Testing a local energy checked on a grid for a hindered plane rotor

(a) A plane rotor has H = −d²/dθ² + V with V = cos 2θ, on 2π-periodic functions and in units of its rotational constant. E₀ is its lowest energy. The ground state has no node, so work among states even in θ. With c = cos θ ∈ [−1, 1], V = 2c² − 1. Let C be the least value of Hξ/ξ at c = −1/2, 0 and 1/2, where ξ > 0 has −ξ′/ξ = (−5c³ − 2c) sin θ. Prove or refute the claim E₀ ≥ C.
(b) As in (a), with V = 2 cos 2θ (which becomes 4c² − 2) and −ξ′/ξ = (−3c³ − 2c) sin θ.
(c) As in (a), with V = 4 cos 2θ (which becomes 8c² − 4) and −ξ′/ξ = (−5c³ − 3c) sin θ.

Bounds are rounded outwards (lower ones down, upper ones up), and in the proof C is rounded towards E₀. Gaps and percentages come from the rounded numbers as printed.

(a) The local energy is 2c² − 1 + (−20c⁴ + 11c² + 2) − (−25c⁸ + 5c⁶ + 16c⁴ + 4c²) = 25c⁸ − 5c⁶ − 36c⁴ + 9c² + 1, with the values
  c = −1/2: 25/256 − 5/64 − 9/4 + 9/4 + 1 = 261/256
  c = 0: 1
  c = 1/2: 25/256 − 5/64 − 9/4 + 9/4 + 1 = 261/256
so C = 1. But as c → 1 it tends to 25 − 5 − 36 + 9 + 1 = −6, which is lower, so Barta's inequality with ξ does not give C.

Take ψ = 1 − c²/3, so that ψ′ = (2c/3) sin θ. Averaging over the normalized measure, ⟨cⁿ⁺²⟩/⟨cⁿ⟩ = (n + 1)/(n + 2) and odd moments vanish, so ⟨c²⟩ = 1/2, ⟨c⁴⟩ = 3/8 and ⟨c⁶⟩ = 5/16. Then
  norm = ⟨c⁴/9 − 2c²/3 + 1⟩ = 1/24 − 1/3 + 1 = 17/24
  kinetic = ⟨−4c⁴/9 + 4c²/9⟩ = −1/6 + 2/9 = 1/18
  potential = ⟨2c⁶/9 − 13c⁴/9 + 8c²/3 − 1⟩ = 5/72 − 13/24 + 4/3 − 1 = −5/36
and E₀ ≤ (1/18 − 5/36)/(17/24) = −2/17 < −0.1176. That is less than C, so the claim is false.

A valid lower bound. For real W(θ), integrating ‖ψ′ + Wψ‖² by parts gives H = A†A + U, with A = d/dθ + W and U = V + W′ − W². As A†A ≥ 0, E₀ ≥ inf U, and a number lies under U if the difference can be written with no negative term. With W = ac sin θ, U = a²c⁴ + (−a² + 2a + 2)c² − a − 1, and inf U is largest near a = −0.862. For W = −(4c/5) sin θ,
  W′ = 4/5 − 8c²/5 and W² = 16c²/25 − 16c⁴/25
  U = 16c⁴/25 − 6c²/25 − 1/5
  U + 9/40 = 16c⁴/25 − 6c²/25 + 1/40 = (16/25)(c² − 3/16)² + 1/400 ≥ 0
so E₀ ≥ −9/40 = −0.225.

So −0.2250 ≤ E₀ ≤ −0.1176, a gap of 12% of the zero-point energy (0.878). Numerically (uncertified) E₀ ≈ −0.12177. On the same scale the lower bound misses it by 12%, and the upper by 0.47%. C = 1 lies above the numerical E₀ by 128% of that scale.

(b) The local energy is 4c² − 2 + (−12c⁴ + 5c² + 2) − (−9c⁸ − 3c⁶ + 8c⁴ + 4c²) = 9c⁸ + 3c⁶ − 20c⁴ + 5c², with the values
  c = −1/2: 9/256 + 3/64 − 5/4 + 5/4 = 21/256
  c = 0: 0
  c = 1/2: 9/256 + 3/64 − 5/4 + 5/4 = 21/256
so C = 0. But as c → 1 it tends to 9 + 3 − 20 + 5 = −3, which is lower, so Barta's inequality with ξ does not give C.

Take ψ = 1 − 2c²/3, so that ψ′ = (4c/3) sin θ. Averaging over the normalized measure, ⟨cⁿ⁺²⟩/⟨cⁿ⟩ = (n + 1)/(n + 2) and odd moments vanish, so ⟨c²⟩ = 1/2, ⟨c⁴⟩ = 3/8 and ⟨c⁶⟩ = 5/16. Then
  norm = ⟨4c⁴/9 − 4c²/3 + 1⟩ = 1/6 − 2/3 + 1 = 1/2
  kinetic = ⟨−16c⁴/9 + 16c²/9⟩ = −2/3 + 8/9 = 2/9
  potential = ⟨16c⁶/9 − 56c⁴/9 + 20c²/3 − 2⟩ = 5/9 − 7/3 + 10/3 − 2 = −4/9
and E₀ ≤ (2/9 − 4/9)/(1/2) = −4/9 < −0.444. That is less than C, so the claim is false.

A valid lower bound. With W = (bc³ + ac) sin θ, U = b²c⁸ + (2ab − b²)c⁶ + (a² − 2ab + 4b)c⁴ + (−a² + 2a − 3b + 4)c² − a − 2, and inf U is largest near a = −1.49 and b = −0.563. For W = (−c³/2 − 3c/2) sin θ,
  W′ = −2c⁴ − 3c²/2 + 3/2 and W² = −c⁸/4 − 5c⁶/4 − 3c⁴/4 + 9c²/4
  U = c⁸/4 + 5c⁶/4 − 5c⁴/4 + c²/4 − 1/2
  U + 21/40 = c⁸/4 + 5c⁶/4 − 5c⁴/4 + c²/4 + 1/40 = (c² − 1/2)²(c⁴/4 + 3c²/2 + 1/12) + (5/48)(c² − 1/5)² ≥ 0
so E₀ ≥ −21/40 = −0.525.

So −0.525 ≤ E₀ ≤ −0.444, a gap of 5.3% of the zero-point energy (1.54). Numerically (uncertified) E₀ ≈ −0.4551. On the same scale the lower bound misses it by 4.5%, and the upper by 0.72%. C = 0 lies above the numerical E₀ by 30% of that scale.

(c) The local energy is 8c² − 4 + (−20c⁴ + 9c² + 3) − (−25c⁸ − 5c⁶ + 21c⁴ + 9c²) = 25c⁸ + 5c⁶ − 41c⁴ + 8c² − 1, with the values
  c = −1/2: 25/256 + 5/64 − 41/16 + 2 − 1 = −355/256
  c = 0: −1
  c = 1/2: 25/256 + 5/64 − 41/16 + 2 − 1 = −355/256
so C = −355/256 > −1.387. But as c → 1 it tends to 25 + 5 − 41 + 8 − 1 = −4, which is lower, so Barta's inequality with ξ does not give C.

Take ψ = 1 − 4c²/5, so that ψ′ = (8c/5) sin θ. Averaging over the normalized measure, ⟨cⁿ⁺²⟩/⟨cⁿ⟩ = (n + 1)/(n + 2) and odd moments vanish, so ⟨c²⟩ = 1/2, ⟨c⁴⟩ = 3/8 and ⟨c⁶⟩ = 5/16. Then
  norm = ⟨16c⁴/25 − 8c²/5 + 1⟩ = 6/25 − 4/5 + 1 = 11/25
  kinetic = ⟨−64c⁴/25 + 64c²/25⟩ = −24/25 + 32/25 = 8/25
  potential = ⟨128c⁶/25 − 384c⁴/25 + 72c²/5 − 4⟩ = 8/5 − 144/25 + 36/5 − 4 = −24/25
and E₀ ≤ (8/25 − 24/25)/(11/25) = −16/11 < −1.454. That is less than C, so the claim is false.

A valid lower bound. With W = (bc³ + ac) sin θ, U = b²c⁸ + (2ab − b²)c⁶ + (a² − 2ab + 4b)c⁴ + (−a² + 2a − 3b + 8)c² − a − 4, and inf U is largest near a = −2.38 and b = −1.09. For W = (−19c³/16 − 19c/8) sin θ,
  W′ = −19c⁴/4 − 19c²/16 + 19/8 and W² = −361c⁸/256 − 1083c⁶/256 + 361c²/64
  U = 361c⁸/256 + 1083c⁶/256 − 19c⁴/4 + 75c²/64 − 13/8
  U + 13/8 = (361/256)c⁴(c² − 1/2)² + (361/64)c²(c² − 275/608)² + 1175c²/65536 ≥ 0
so E₀ ≥ −13/8 = −1.625.

So −1.625 ≤ E₀ ≤ −1.454, a gap of 6.9% of the zero-point energy (2.49). Numerically (uncertified) E₀ ≈ −1.5140. On the same scale the lower bound misses it by 4.5%, and the upper by 2.4%. C ≈ −1.3867 lies above the numerical E₀ by 5.1% of that scale.